Lehmann's bounds on two ¹A₁ levels of Li₂H₂⁶⁺ (butterfly, R = 1.25 bohr)

Two electrons move in the continuum around fixed nuclei: two equilateral triangles of side R share the edge Li(1)–Li(2) and have their tips at H(1) and H(2), with a dihedral angle of 120°, where R = 1.25. In atomic units Ĥ = h₁ + h₂ + 1/r₁₂, with h = −∇²/2 − 3/r_Li(1) − 3/r_Li(2) − 1/r_H(1) − 1/r_H(2). Energies omit the nuclear repulsion, 4·3/1.25 + 9/1.25 + 1/1.875 ≈ 17.333. The point group is C2v, with Li(1) at (0.63, 0, −0.14), Li(2) at (−0.63, 0, −0.14), H(1) at (0, 0.94, 0.41) and H(2) at (0, −0.94, 0.41). In the sector ¹A₁ (totally symmetric), the levels are E₀ ≤ E₁ ≤ …, with each multiplet counted once. Enclose the lowest few together.

Energy bounds are rounded outwards (lower ones and ρ down, upper ones up), and certified gaps are rounded up. The height above E₀ and its percentage come from the printed bounds.

The states of h below −1.5 are counted by the eigenvalues above 1 of its Birman–Schwinger kernel. Expanding that in 2024 Sturmians, with a bound on the rest, shows that eigenvalue number 30 is at most 0.967, so there are only 29: 12×a₁ + 7×b₁ + 7×b₂ + 3×a₂. Gaussian orbitals |i⟩ approximate those, and 4×a₁ + b₂ + a₂ + 2×b₁ more allow for correlation. Bounds on their residuals prove h ≥ Σ eᵢ|i⟩⟨i| − 1.5(1 − P), where P projects on all 37. These are the main ones used below, with their radius about the centre of charge, their mean inverse distance from each kind of centre (which shows where they sit) and their e:

orbital | √⟨r²⟩ | ⟨1/r_Li(1)⟩ | ⟨1/r_H(1)⟩ | e
1a₁ | 0.745 | 1.87 | 0.86 | −9.084
1b₁ | 0.847 | 2.06 | 0.79 | −7.865
2a₁ | 1.14 | 0.97 | 1.00 | −4.976
3a₁ | 1.3 | 1.01 | 0.80 | −4.105
4a₁ | 1.5 | 0.88 | 0.65 | −3.857
5a₁ | 1.7 | 0.66 | 0.70 | −3.056
6a₁ | 2.3 | 0.55 | 0.53 | −2.565

Without repulsion a configuration has its bare energy, the sum of its e. A state with an electron outside P is only known to lie above −9.084 − 1.5 = −10.584, a ceiling on every bound from these orbitals. Bazley's projection restores part of the repulsion: by Cauchy–Schwarz, 1/r₁₂ is at least the operator that is (Q r₁₂ Q)⁻¹ on a set Q of configurations and 0 elsewhere, so that replacement lowers every level.

Alone in Q, a configuration is lifted by 1/⟨r₁₂⟩, which is less than its true ⟨1/r₁₂⟩, while the others stay at their bare energies. The lowest few are:

sector | configuration | bare | ⟨r₁₂⟩ | bare + 1/⟨r₁₂⟩ | ⟨1/r₁₂⟩
¹A₁ | (1a₁)² | −9.084 − 9.084 = −18.168 | 0.9473 | −17.11 | 1.42
¹A₁ | (1b₁)² | −7.865 − 7.865 = −15.730 | 1.053 | −14.78 | 1.43
¹A₁ | 1a₁ 2a₁ | −9.084 − 4.976 = −14.060 | 1.227 | −13.25 | 1.05
¹A₁ | 1a₁ 3a₁ | −9.084 − 4.105 = −13.189 | 1.370 | −12.46 | 0.980
¹A₁ | 1a₁ 4a₁ | −9.084 − 3.857 = −12.941 | 1.537 | −12.29 | 0.947
¹A₁ | 1a₁ 5a₁ | −9.084 − 3.056 = −12.140 | 1.748 | −11.57 | 0.683
¹A₁ | 1a₁ 6a₁ | −9.084 − 2.565 = −11.649 | 2.295 | −11.21 | 0.575

That projection supplies a ρ ≤ Eₙ. Take the lowest n Ritz functions ψ of K correlated Gaussians, with upper bounds λ and residuals r = (Ĥ − λ)ψ. If their matrix of (Ĥ − x)(Ĥ − ρ) has k negative eigenvalues, then at least k levels lie between x and ρ, so Eₙ₋ₖ > x. That is Lehmann's bound. Even with half its kinetic energy, h is certified to stay above −14.4. So with T the electrons' kinetic energy and any s > 0, Ĥ + c ≥ (T + s)/2 for c = 28.8 + s/2. Dividing the product by Ĥ + c gives a weighted bound, in which (ρ + c)μ takes the place of ‖r‖² when x is near λ, for a certified μ ≥ 2⟨r|(T + s)⁻¹|r⟩. For comparison, "one by one" estimates the gap from applying that to single functions from the top down, each taking as its ρ the better of the result for the level above and Bazley's bound on it.

¹A₁ has 16·17/2 (a₁⊗a₁) + 9·10/2 (b₁⊗b₁) + 8·9/2 (b₂⊗b₂) + 4·5/2 (a₂⊗a₂) = 227 configurations. With Q made from the lowest orbitals:

orbitals | size of Q | E₀ ≥ | E₁ ≥ | E₂ ≥
1 | 1 | −17.113 | −15.730 | −14.060
2 | 2 | −17.052 | −14.634 | −14.060
3 | 3 | −17.047 | −14.632 | −14.060
4 | 5 | −17.040 | −14.627 | −13.224
6 | 12 | −17.013 | −14.590 | −13.220
9 | 18 | −17.009 | −14.564 | −13.205
13 | 34 | −17.004 | −14.561 | −13.173
29 | 140 | −16.993 | −14.540 | −13.159
33 | 179 | −16.968 | −14.501 | −13.155
37 | 227 | −16.950 | −14.446 | −13.118

Take n = 2, ρ = −13.118, s = 5 and c = 31.3. In brackets is each Ritz value's gap to its weighted lower bound, with both rounded outwards:

K | λ₀ | λ₁ | seconds
8 | −16.840 (0.549) | −14.250 (1.795) | 0.5
16 | −16.878 (0.103) | −14.311 (0.381) | 1.2
32 | −16.885 (0.022) | −14.321 (0.084) | 2.9
64 | −16.8871 (0.0027) | −14.3230 (0.0100) | 9.8
128 | −16.88734 (0.00033) | −14.3233 (0.0013) | 39
256 | −16.887363 (0.000034) | −14.32333 (0.00017) | 150

At K = 256, the certified gaps compare with the estimates from the matrix's diagonal alone:

level | ‖r‖²/(ρ − λ) | unweighted gap | μ(ρ + c)/(ρ − λ) | weighted gap | one by one
E₀ | 0.461/3.769363 ≈ 0.12 | 0.13 | 6.89×10⁻⁶·18.182/3.769363 ≈ 3.3×10⁻⁵ | 0.000034 | 4.6×10⁻⁵
E₁ | 0.619/1.20533 ≈ 0.51 | 0.52 | 1.08×10⁻⁵·18.182/1.20533 ≈ 0.00016 | 0.00017 | 0.00016

level | leading configurations (uncertified) | best enclosure | height above E₀
E₀ | (1a₁)² 95% | [−16.887397, −16.887363] | —
E₁ | (1b₁)² 92% | [−14.32350, −14.32333] | [2.563863, 2.564067] (±0.0040%)